One electron on the bare nuclei of C₅H₇N (SMILES N#CC1CCC1)

The 13 nuclei of C₅H₇N are fixed by this idealized Z-matrix, in bohr and degrees:
N1
C2 N1 2.19
C3 C2 2.73 N1 180
C4 C3 2.93 C2 115.9
C5 C4 2.92 C3 87.3 C2 142
C6 C5 2.92 C4 87.2 C3 −25
H7 C3 2.08 C2 112.3 C4 −130
H8 C4 2.07 C3 115 C2 28
H9 C4 2.07 C3 115.7 C2 −101
H10 C5 2.07 C4 113.8 C3 89
H11 C5 2.06 C4 115.9 C3 −143
H12 C6 2.07 C3 115.7 C2 101
H13 C6 2.07 C3 115 C2 −28
One nonrelativistic electron in ℝ³ has H = −½Δ − Σ Zᵢ/rᵢ in atomic units. We enclose the deepest levels of this ion, C₅H₇N⁴³⁺.

Bounds are rounded outwards (lower ones down, upper ones up). Percentages come from the printed numbers.

Near a nucleus Z, the other 12 attract by Φ + U₁ + U₂ + …, where the multipole Uₗ has the angular mean square (Mₗrˡ)²/(2l+1), so M₁ is the field. Its 1s level should be near e = −Z²/2 − Φ. Distances are shown rounded, but all sums use them unrounded.
N1: Φ = 6/2.19 + 6/4.92 + 6/6.74 + 6/8.54 + 6/6.72 + 1/6.02 + 1/6.63 + 1/7.87 + 1/9.87 + 1/9.88 + 1/7.86 + 1/6.61 ≈ 7.370, so e ≈ −31.870. The fields, 1.3 from C2, 0.25 from C3, 0.13 from C6, 0.13 from C4 and 8 more, combine to M₁ = 1.93; M₂ = 0.672 and M₃ = 0.276.
C2: Φ = 7/2.19 + 6/2.73 + 6/4.80 + 6/6.46 + 6/4.79 + 1/4.01 + 1/5.14 + 1/6.04 + 1/7.70 + 1/7.96 + 1/6.03 + 1/5.12 ≈ 10.053, so e ≈ −28.053. The fields, 1.5 from N1, 0.81 from C3, 0.26 from C6, 0.26 from C4 and 8 more, combine to M₁ = 0.288; M₂ = 1.06 and M₃ = 0.189.
C3: Φ = 7/4.92 + 6/2.73 + 2×6/2.93 + 6/4.04 + 1/2.08 + 2×1/4.24 + 2×1/4.26 + 1/5.004 + 1/5.85 ≈ 10.997, so e ≈ −28.997. The fields, 0.81 from C2, 0.70 from C6, 0.70 from C4, 0.37 from C5 and 8 more, combine to M₁ = 0.950; M₂ = 0.345 and M₃ = 0.246.
C4: Φ = 7/6.74 + 6/4.80 + 6/2.93 + 6/2.92 + 6/4.03 + 1/4.17 + 2×1/2.07 + 1/4.21 + 1/4.25 + 1/5.83 + 1/5.02 ≈ 9.932, so e ≈ −27.932. The fields, 0.70 from C5, 0.70 from C3, 0.37 from C6, 0.26 from C2 and 8 more, combine to M₁ = 1.43; M₂ = 0.238 and M₃ = 0.197.
C5: Φ = 7/8.54 + 6/6.46 + 6/4.04 + 2×6/2.92 + 1/4.95 + 1/4.18 + 2×1/4.24 + 1/2.07 + 1/2.06 + 1/4.19 ≈ 9.465, so e ≈ −27.465. The fields, 0.70 from C4, 0.70 from C6, 0.37 from C3, 0.24 from H11 and 8 more, combine to M₁ = 1.49; M₂ = 0.267 and M₃ = 0.195.
C6: Φ = 7/6.72 + 6/4.79 + 6/2.93 + 6/4.03 + 6/2.92 + 1/4.18 + 1/5.02 + 1/5.84 + 1/4.19 + 1/4.25 + 2×1/2.07 ≈ 9.939, so e ≈ −27.939. The fields, 0.70 from C5, 0.70 from C3, 0.37 from C4, 0.26 from C2 and 8 more, combine to M₁ = 1.43; M₂ = 0.238 and M₃ = 0.197.

Cutting space into disjoint balls and their exterior, with Neumann conditions, lowers every level. For a nucleus alone in a ball of radius d, the slopes of hydrogen's regular s and p solutions at Zd give floors, in units of Z²: N (d = 0.8) has its first two levels above −0.503×49 and −0.181×49; C (d = 0.9) has its first two levels above −0.504×36 and −0.183×36; H (d = 0.6) has no level under −2.557. In C3's ball the others attract by at most Σ Z/(distance − 0.9) ≈ 7/4.02 + 6/1.83 + 2×6/2.03 + 6/3.14 + 1/1.18 + 2×1/3.34 + 2×1/3.36 + 1/4.10 + 1/4.95, which rounds up to 15.4. The exterior's potential is harmonic, so it is lowest on some ball's surface. For each ball, here are that attraction, the floors under its first two levels, and the floor under the potential on its surface.
ball | others | first | second | surface
N1 | 9.7 | −34.4 | −18.6 | −18.5
C2 | 14.4 | −32.6 | −21.0 | −21.1
C3 | 15.4 | −33.6 | −22.0 | −22.1
C4, C6 | 13.7 | −31.9 | −20.3 | −20.4
C5 | 13.1 | −31.3 | −19.7 | −19.8
H7 (the worst H) | 13.1 | −15.7 | – | −14.8
So at most 6 levels lie under ρ = −22.1, set by C3's surface, and the ground energy is at least −34.4, against −968 for the united atom.

With that count, Temple's lower bound lies about σ²/(−22.1 − e) under the energy of a trial function with variance σ². A plain 1s has σ² ≈ M₁²/Z² + 9M₂²/2Z⁴ + 45M₃²/Z⁶. The factor 1 + Σ Uₗ(1/(lZ²) + r/((l+1)Z)), over l ≤ L, cancels those multipoles and gains about 9M₁²/4Z⁴ + 15M₂²/2Z⁶ + 525M₃²/8Z⁸.
N1: σ² ≈ 1.93²/49 + 0.672²/534 + 0.276²/2614 ≈ 0.077, and with every remainder bounded it is at most 0.078, costing 0.078/9.77 = 0.0080. Polarizing gains 0.0035 + 2.9×10⁻⁵ + 8.7×10⁻⁷, and leaves σ² ≤ 0.0014, 0.00017, 0.00012 for L = 1, 2, 3.
C2: σ² ≈ 0.288²/36 + 1.06²/288 + 0.189²/1037 ≈ 0.0062, and with every remainder bounded it is at most 0.0065, costing 0.0065/5.95 = 0.0011. Polarizing gains 0.00014 + 0.00018 + 1.4×10⁻⁶, and leaves σ² ≤ 0.0041, 8.9×10⁻⁵, 4.9×10⁻⁵ for L = 1, 2, 3.
C3: σ² ≈ 0.950²/36 + 0.345²/288 + 0.246²/1037 ≈ 0.026, and with every remainder bounded it is at most 0.026, costing 0.026/6.90 = 0.0038. Polarizing gains 0.0016 + 1.9×10⁻⁵ + 2.4×10⁻⁶, and leaves σ² ≤ 0.00051, 9.8×10⁻⁵, 2.8×10⁻⁵ for L = 1, 2, 3.
C4: σ² ≈ 1.43²/36 + 0.238²/288 + 0.197²/1037 ≈ 0.057, and with every remainder bounded it is at most 0.058, costing 0.058/5.83 = 0.0099. Polarizing gains 0.0036 + 9.1×10⁻⁶ + 1.5×10⁻⁶, and leaves σ² ≤ 0.00053, 0.00016, 0.00012 for L = 1, 2, 3.
C5: σ² ≈ 1.49²/36 + 0.267²/288 + 0.195²/1037 ≈ 0.062, and with every remainder bounded it is at most 0.063, costing 0.063/5.37 = 0.012. Polarizing gains 0.0039 + 1.1×10⁻⁵ + 1.5×10⁻⁶, and leaves σ² ≤ 0.00065, 0.00018, 0.00014 for L = 1, 2, 3.
C6: σ² ≈ 1.43²/36 + 0.238²/288 + 0.197²/1037 ≈ 0.057, and with every remainder bounded it is at most 0.058, costing 0.058/5.84 = 0.0099. Polarizing gains 0.0036 + 9.1×10⁻⁶ + 1.5×10⁻⁶, and leaves σ² ≤ 0.00053, 0.00016, 0.00012 for L = 1, 2, 3.

Lehmann's method treats the 6 functions together: if (H−λ)(H−ρ) is negative on the span of m of them, m levels lie between λ and ρ. Terms between sites are bounded by Cauchy–Schwarz. This and Ritz's upper bounds take 0.8 s of interval arithmetic. The table has each level's enclosure without polarization, its widths before rounding as L grows, and the best enclosure.
level | near | L=0 | widths at L=1, 2, 3 | best | width/Φ
1 | N1 | [−31.8782, −31.8701] | 0.0001, 2×10⁻⁵, 1×10⁻⁵ | [−31.87375, −31.87373] | 0.0003%
2 | C3 | [−29.0012, −28.9973] | 7×10⁻⁵, 1×10⁻⁵, 4×10⁻⁶ | [−28.998940, −28.998935] | 5×10⁻⁵%
3 | C2 | [−28.0541, −28.0529] | 0.0007, 2×10⁻⁵, 1×10⁻⁵ | [−28.05327, −28.05325] | 0.0002%
4 | C6 | [−27.9484, −27.9385] | 9×10⁻⁵, 3×10⁻⁵, 2×10⁻⁵ | [−27.94210, −27.94207] | 0.0003%
5 | C4 | [−27.9414, −27.9315] | 9×10⁻⁵, 3×10⁻⁵, 2×10⁻⁵ | [−27.93510, −27.93507] | 0.0003%
6 | C5 | [−27.477, −27.464] | 0.0001, 3×10⁻⁵, 2×10⁻⁵ | [−27.46877, −27.46874] | 0.0003%

Only the rounding of the Z-matrix makes Φ differ within {C4, C6}, which symmetry would make equivalent. The C levels spread over at least 1.53, from C3 up to C5. To more digits C5's e is in [−27.4648485, −27.4648484], so level 6 lies between 0.00389 and 0.00393 below it. The balls' −34.4 was 7.9% too low.